The magnetization curve of the spin-(½, 3/2, ½) Heisenberg chain of linked triangles

Each cell n ∈ ℤ has spins aₙ, bₙ and cₙ of lengths ½, 3/2 and ½ (ħ = 1), and

H = H₀ − h Sᶻ_total, with H₀ = Σₙ [aₙ·bₙ + bₙ·cₙ + aₙ·cₙ − 0.5 cₙ·aₙ₊₁].

Bound M, the ground state's Sᶻ per cell, for h ≥ 0.

Bounds on energies, M and h are rounded outwards (lower ones down, upper ones up). Widths come from the printed bounds.

Let e(h) be the ground-state energy per cell. At h = 2.4, the translates of

K = 0.467 a₁·b₁ + 0.533 a₂·b₂ + 0.533 b₁·c₁ + 0.467 b₂·c₂ + 0.5 a₁·c₁ + 0.5 a₂·c₂ − 0.5 c₁·a₂ − 1.141 aᶻ₁ − 1.259 aᶻ₂ − 1.2 bᶻ₁ − 1.2 bᶻ₂ − 1.259 cᶻ₁ − 1.141 cᶻ₂

add up to H. The lowest sectors of K begin at −4.009 for total Sᶻ = 2 (32 states), −4.4445 for 3 (17), −4.4438 for 4 (6) and −4.375 for 5 (1). So e(2.4) ≥ −4.4445.

Below, L ≤ e comes in the same way from clusters of up to eight spins, with the best added operator that cancels between translates. These are separate certificates, which are not printed, and L(2.4) = −4.43737 improves on the bound from K. A matrix-product state with ⟨H₀⟩ ≤ ε and magnetization m (both rounded safely) gives e ≤ U = ε − hm, rounded up. Reversing all spins shows that M ≥ 0 for h > 0. A ground state at h is a trial state at h′, so (h′ − h)M ≤ U(h) − L(h′), and the best h′ on each side gives the last column. A cluster certificate proves M = 2.5 for h > 2.501.

h | ε | m | U | L | proved M
0 | −2.28079 | 0.5 | −2.28079 | −2.28121 | within ±0.51
0.2 | −2.28079 | 0.5 | −2.38079 | −2.38095 | 0.4979 to 0.5001
0.4 | −2.28079 | 0.5 | −2.48079 | −2.48092 | 0.49920 to 0.50013
0.6 | −2.28079 | 0.5 | −2.58079 | −2.58091 | 0.49960 to 0.50017
0.8 | −2.28079 | 0.5 | −2.68079 | −2.6809 | 0.49973 to 0.50025
1 | −2.28079 | 0.5 | −2.78079 | −2.78089 | 0.49980 to 0.50050
1.2 | −2.28079 | 0.5 | −2.88079 | −2.88089 | 0.499 to 0.545
1.4 | −1.85 | 0.8114 | −2.9859 | −2.9896 | 0.52 to 1.26
1.6 | −0.83651 | 1.5 | −3.23651 | −3.23743 | 1.23 to 1.51
1.8 | −0.83651 | 1.5 | −3.53651 | −3.53739 | 1.4954 to 1.5015
2 | −0.83651 | 1.5 | −3.83651 | −3.83737 | 1.4977 to 1.5022
2.2 | −0.83651 | 1.5 | −4.13651 | −4.13735 | 1.4984 to 1.5043
2.4 | −0.83651 | 1.5 | −4.43651 | −4.43737 | 1.49 to 2.20
2.6 | 1.625 | 2.5 | −4.875 | −4.875 | 2.5

The trial energy −2.28079 − 0.5h exceeds L(0) by at most 0.00042 and L(1.2) by at most 0.0001, so 0.5 − 0.00042/h ≤ M ≤ 0.5 + 0.0001/(1.2 − h) in between. For 0.3 ≤ h ≤ 0.9, this keeps M within 0.4986 to 0.5004, where 1/2 is 1/5 of saturation. The trial state at h = 0 has, averaged over n, ⟨aᶻₙ⟩ = −0.194, ⟨bᶻₙ⟩ = 0.888, ⟨cᶻₙ⟩ = −0.194, ⟨aₙ·bₙ⟩ = −1.241, ⟨bₙ·cₙ⟩ = −1.241, ⟨aₙ·cₙ⟩ = 0.247 and ⟨cₙ·aₙ₊₁⟩ = 0.091.

The trial energy −0.83651 − 1.5h exceeds L(1.6) by at most 0.00092 and L(2.4) by at most 0.00086, so 1.5 − 0.00092/(h − 1.6) ≤ M ≤ 1.5 + 0.00086/(2.4 − h) in between. For 1.8 ≤ h ≤ 2.2, this keeps M within 1.4954 to 1.5043, where 3/2 is 3/5 of saturation. The trial state at h = 1.6 has, averaged over n, ⟨aᶻₙ⟩ = 0.100, ⟨bᶻₙ⟩ = 1.300, ⟨cᶻₙ⟩ = 0.100, ⟨aₙ·bₙ⟩ = −0.267, ⟨bₙ·cₙ⟩ = −0.267, ⟨aₙ·cₙ⟩ = −0.211 and ⟨cₙ·aₙ₊₁⟩ = 0.184.

At h = 2, the rows 1.6 and 2.4 give (−3.23743 + 3.83651)/0.4 ≤ M ≤ (−3.83651 + 4.43737)/0.4. That interval depends on the cluster (a run of sites in the order a₁, b₁, c₁, a₂, …) as follows. The row a₁…c₂ beats the −4.4445 of K on the same cluster, because K has only simple weights and no other added operator.

best of up to three clusters of each length, by the sum of both L | L(1.6) | L(2.4) | M(2) | width, as a part of saturation | time
a₁…a₂ | −3.257 | −4.457 | 1.44 to 1.56 | 4.8% | 0.1 s
c₁…a₃ | −3.2417 | −4.45 | 1.487 to 1.534 | 1.9% | 0.2 s
a₁…c₂ | −3.241 | −4.4422 | 1.488 to 1.515 | 1.1% | 0.5 s
a₁…a₃ | −3.2379 | −4.4379 | 1.4965 to 1.5035 | 0.28% | 1 s
first table (up to 8 spins) | −3.23743 | −4.43737 | 1.4977 to 1.5022 | 0.18% | 5 s

The rounded table can't prove an exactly flat plateau, but it limits how wide one can be. A state of magnetization M has ⟨H₀⟩ ≥ L + hM for every row of the first table. To be a ground state it must lie at or below every trial energy, which is possible only between the fields listed here for chosen values of M.

M | ⟨H₀⟩ ≥ | lowest h | highest h
1/2 | −2.28089 | 0 | (−1.85 + 2.28089)/(0.8114 − 0.5) ≤ 1.39
3/2 | −0.83735 | (−0.83735 + 1.85)/(1.5 − 0.8114) ≥ 1.47 | (1.625 + 0.83735)/(2.5 − 1.5) ≤ 2.47